Proving the ground-state spin of a complete bipartite graph of 3 and 4 sites as a site energy varies

The seven sites have one orbital each, and the 12 bonds are 3–4, 1–4, 1–5, 1–6, 1–7, 2–4, 2–5, 2–6, 2–7, 3–5, 3–6 and 3–7. The Hamiltonian is H = −t Σ hᵢⱼ + U Σ nᵢ↑nᵢ↓, where hᵢⱼ = Σσ (c†ᵢσ cⱼσ + h.c.) hops along a bond. Here t = 1 and U = 6, so energies are in units of t.

Let H(λ) be this Hamiltonian with the energy of sites 4, 5 and 6 lowered by λ. E(S) is the finite model's lowest energy with five electrons and total spin S. Which spin is lowest at each point of 0.5 ≤ λ ≤ 6?

Lower bounds are rounded down, intervals where the spin is proved are rounded inwards, and those that contain a crossing outwards. Percentages come from the printed intervals.

Values on a grid prove nothing in between, but each E is a minimum of functions linear in λ, and so is concave. It therefore lies above the chord through any two lower bounds, between their points, and below the straight line ⟨H(λ)⟩ of any one trial state, whose slope is that state's occupation of the shifted sites, with a minus sign. The lower bounds below come from verified Cholesky factorizations (the numbers of multiplets are 490 for S = 1/2 and 224 for S = 3/2; 0.5 s in all), and the lines from the lowest state at each point, rounded upwards.

λ | E(1/2) ≥ | line above E(1/2) | E(3/2) ≥ | line above E(3/2) | other spins ≥
0.5 | −6.4577 | −5.2595 − 2.3961λ | −6.4254 | −5.1156 − 2.6194λ | −4.7882
1 | −7.7873 | −5.0584 − 2.7287λ | −7.7745 | −4.8597 − 2.9146λ | −6.1342
1.08 | −8.0060 | −5.0482 − 2.7385λ | −8.0080 | −4.8513 − 2.9227λ | −6.3515
2 | −10.5757 | −4.8831 − 2.8462λ | −10.7384 | −4.715 − 3.0116λ | −8.8835
4 | −16.7204 | −3.2632 − 3.3642λ | −16.9441 | −4.1667 − 3.1943λ | −14.5504
4.97 | −20.0857 | −2.2628 − 3.586λ | −20.0872 | −3.7504 − 3.287λ | −17.3525
5 | −20.1934 | −2.2234 − 3.5939λ | −20.1858 | −3.7358 − 3.2899λ | −17.4396
6 | −23.9256 | −0.6911 − 3.8724λ | −23.5253 | −3.1892 − 3.3893λ | −20.3527

The lines above E(3/2) from λ = 2 and 4 meet at λ ≈ 3.0011, at a height of −13.7531. The nearest rival chord, under E(1/2), is at −13.6514 there and clears both ends too, so S = 3/2 on that whole interval. Between λ = 6 and 5, the chord under E(3/2) minus the line −0.6911 − 3.8724λ above E(1/2) goes from 0.4002 to −0.1327, which gives S = 1/2 from 6 down to 5.250. Between λ = 1.08 and 1, the chord under E(1/2) minus the line −4.8513 − 2.9227λ above E(3/2) goes from 0.001816 to −0.0133, which gives S = 3/2 from 1.08 down to 1.0704. The points were chosen one at a time, each near the middle of a long stretch that was still open. Using every interval's chords and the lines from its two ends, they decide this much:

point added | proved | share of the range left open
0.5 and 6 | S = 1/2 on (0.5, 0.54) and (5.48, 6) | 90%
4 | S = 1/2 on (0.5, 0.55) and (5.32, 6); S = 3/2 on (3.15, 4.54) | 61%
2 | S = 1/2 on (0.5, 0.56) and (5.32, 6); S = 3/2 on (1.39, 4.54) | 29%
1 | S = 1/2 on (0.5, 1.05) and (5.32, 6); S = 3/2 on (1.11, 4.54) | 15%
5 | S = 1/2 on (0.5, 1.053) and (4.98, 6); S = 3/2 on (1.104, 4.955) | 1.4%
1.08 | S = 1/2 on (0.5, 1.067) and (4.98, 6); S = 3/2 on (1.071, 4.955) | 0.53%
4.97 | S = 1/2 on (0.5, 1.0676) and (4.9767, 6); S = 3/2 on (1.0704, 4.9735) | 0.11%

The doublet and the quartet cross somewhere in 1.0676 ≤ λ ≤ 1.0704. At λ = 1.08 their lines' slopes are −2.7385 and −2.9227, so raising λ favours the quartet. The quartet and the doublet cross somewhere in 4.9735 ≤ λ ≤ 4.9767. At λ = 4.97 their lines' slopes are −3.287 and −3.586, so raising λ favours the doublet.